Bottom of the lowest band, from local energies, in a body-centred orthorhombic lattice with space group Imma

A particle in the infinite continuum has H = −∇² + V, where

V = 2 C₁ + 1.5 C₂
C₁ = cos x cos z
C₂ = cos 2x sin y sin z

The coordinates are the phases bᵢ·r of the conventional cell's reciprocal basis, so ∇² = ∂x² + 1.5∂y² + 2∂z², with energies in units of ħ²b₁²/2m. Reciprocal vectors G = (h, j, l) have integer entries with h + j + l even, and |G|² = h² + 1.5j² + 2l². Bound the least energy E₀, which is measured from V's mean.

Bounds are rounded outwards (lower ones down, upper ones up). Percentages come from the printed numbers.

Term by term V ≥ −(2×1 + 1.5×1) = −3.5, and subdividing the cell proves V ≥ v = −2.51. To improve on E₀ ≥ −2.51, write H = (∇ + ∇S)†·(∇ + ∇S) + ε, with S real and periodic. Here ε = V + ∇²S − |∇S|² is the local energy of exp(−S). The first term is nonnegative and annihilates exp(−S), so min ε ≤ E₀ ≤ max ε (Barta).

Build S from C₁ and C₂. Each symmetrized wave C below has −∇²C = tC, so its coefficient in ∇Cᵢ·∇Cⱼ is that in CᵢCⱼ times (tᵢ + tⱼ − t)/2.

wave | t | size at most
C₁ | 3 | 1
C₂ | 7.5 | 1
C₃ = cos 2x | 4 | 1
C₄ = cos 2y | 6 | 1
C₅ = cos 2z | 8 | 1
C₆ = cos x sin y sin 2z | 10.5 | 1
C₇ = cos 2x cos 2z | 12 | 1
C₈ = cos 2y cos 2z | 14 | 1
C₉ = cos 4x | 16 | 1
C₁₀ = cos 3x sin y sin 2z | 18.5 | 1
C₁₁ = cos 4x cos 2y | 22 | 1
C₁₂ = cos 4x cos 2z | 24 | 1
C₁₃ = cos 4x cos 2y cos 2z | 30 | 1

C₁² = 1/4 + (1/4) C₃ + (1/4) C₅ + (1/4) C₇, so |∇C₁|² = 3/4 + (1/4) C₃ − (1/4) C₅ − (3/4) C₇
C₁C₂ = (1/4) C₆ + (1/4) C₁₀, so ∇C₁·∇C₂ = −C₁₀
C₂² = 1/8 − (1/8) C₄ − (1/8) C₅ + (1/8) C₈ + (1/8) C₉ − (1/8) C₁₁ − (1/8) C₁₂ + (1/8) C₁₃, so |∇C₂|² = 15/16 − (9/16) C₄ − (7/16) C₅ + (1/16) C₈ − (1/16) C₉ + (7/16) C₁₁ + (9/16) C₁₂ − (15/16) C₁₃

For S = s₁C₁ + s₂C₂, ε has mean −0.75 s₁² − 0.9375 s₂², and its terms include C₁ times 2 − 3 s₁ and C₂ times 1.5 − 7.5 s₂.

The coefficients 2/3 and 0.2 would make ∇²S cancel V. Tuned for a term-by-term estimate, S = 0.65 C₁ + 0.2 C₂ gives
ε = −0.354375 + 0.05 C₁ − 0.105625 C₃ + 0.0225 C₄ + 0.123125 C₅ + 0.316875 C₇ − 0.0025 C₈ + 0.0025 C₉ + 0.26 C₁₀ − 0.0175 C₁₁ − 0.0225 C₁₂ + 0.0375 C₁₃.
The waves add up to at most 0.9607 in size, so E₀ ≥ −1.316.

Tuned for the true minimum, S = 0.5 C₁ + 0.18 C₂ gives
ε = −0.217875 + 0.5 C₁ + 0.15 C₂ − 0.0625 C₃ + 0.018225 C₄ + 0.076675 C₅ + 0.1875 C₇ − 0.002025 C₈ + 0.002025 C₉ + 0.18 C₁₀ − 0.014175 C₁₁ − 0.018225 C₁₂ + 0.030375 C₁₃.
At (0, π/2, 3π/2), ε ≈ −0.650, and subdivision proves −0.711 ≤ ε ≤ 0.53 everywhere.

Since min ε is concave in S, it can be maximized numerically, and then proved by subdivision. The listed waves join S in order of their terms' sizes in the last ε above. The shortfall is measured from the upper end of −0.3539 ≤ E₀ ≤ −0.3538, which Ritz's method and a Schur complement give in 619 fully symmetric functions (the ground state is positive, so it has that symmetry).

waves in S | rounded coefficients of C₁, C₂ | E₀ ≥ | relative shortfall | time
C₁ and C₂ | 0.49, 0.18 | −0.688 | 94% | 78 ms
+ C₇, C₁₀ | 0.56, 0.20 | −0.563 | 59% | 0.2 s
+ C₃, C₅, C₁₃ | 0.61, 0.20 | −0.465 | 31% | 0.5 s
+ C₄, C₆, C₈, C₉, C₁₁, C₁₂ | 0.61, 0.19 | −0.419 | 18% | 0.5 s
+ 13 more from the previous row's ε | 0.64, 0.20 | −0.366 | 3.4% | 0.8 s

Second-order perturbation theory gives −2²×(1/4)/3 − 1.5²×(1/8)/7.5 ≈ −0.3708, which is provably too low, by about 4.8% of |E₀|.

Scale V by λ, and compare the first row's bound and relative shortfall with those of the Schur complement on the 6 functions of least t, which lowers λV among the rest to a floor proved afresh for each λ. Barta's bounds use the unrounded coefficients.

λ | E₀ at most | floor of λV | rounded coefficients in S | Barta | Schur
0.25 | −0.0231038 | −0.626 | 0.16, 0.049 | −0.0581 (151%) | −0.0231066 (0.012%)
1 | −0.3538 | −2.51 | 0.49, 0.18 | −0.688 (94%) | −0.3566 (0.79%)
4 | −3.95 | −10.1 | 1.2, 0.53 | −5.20 (32%) | −5.06 (28%)
16 | −25.6 | −40.1 | 2.4, 1.4 | −28.8 (13%) | −38.6 (51%)

Barta's bound is the higher only at λ = 16.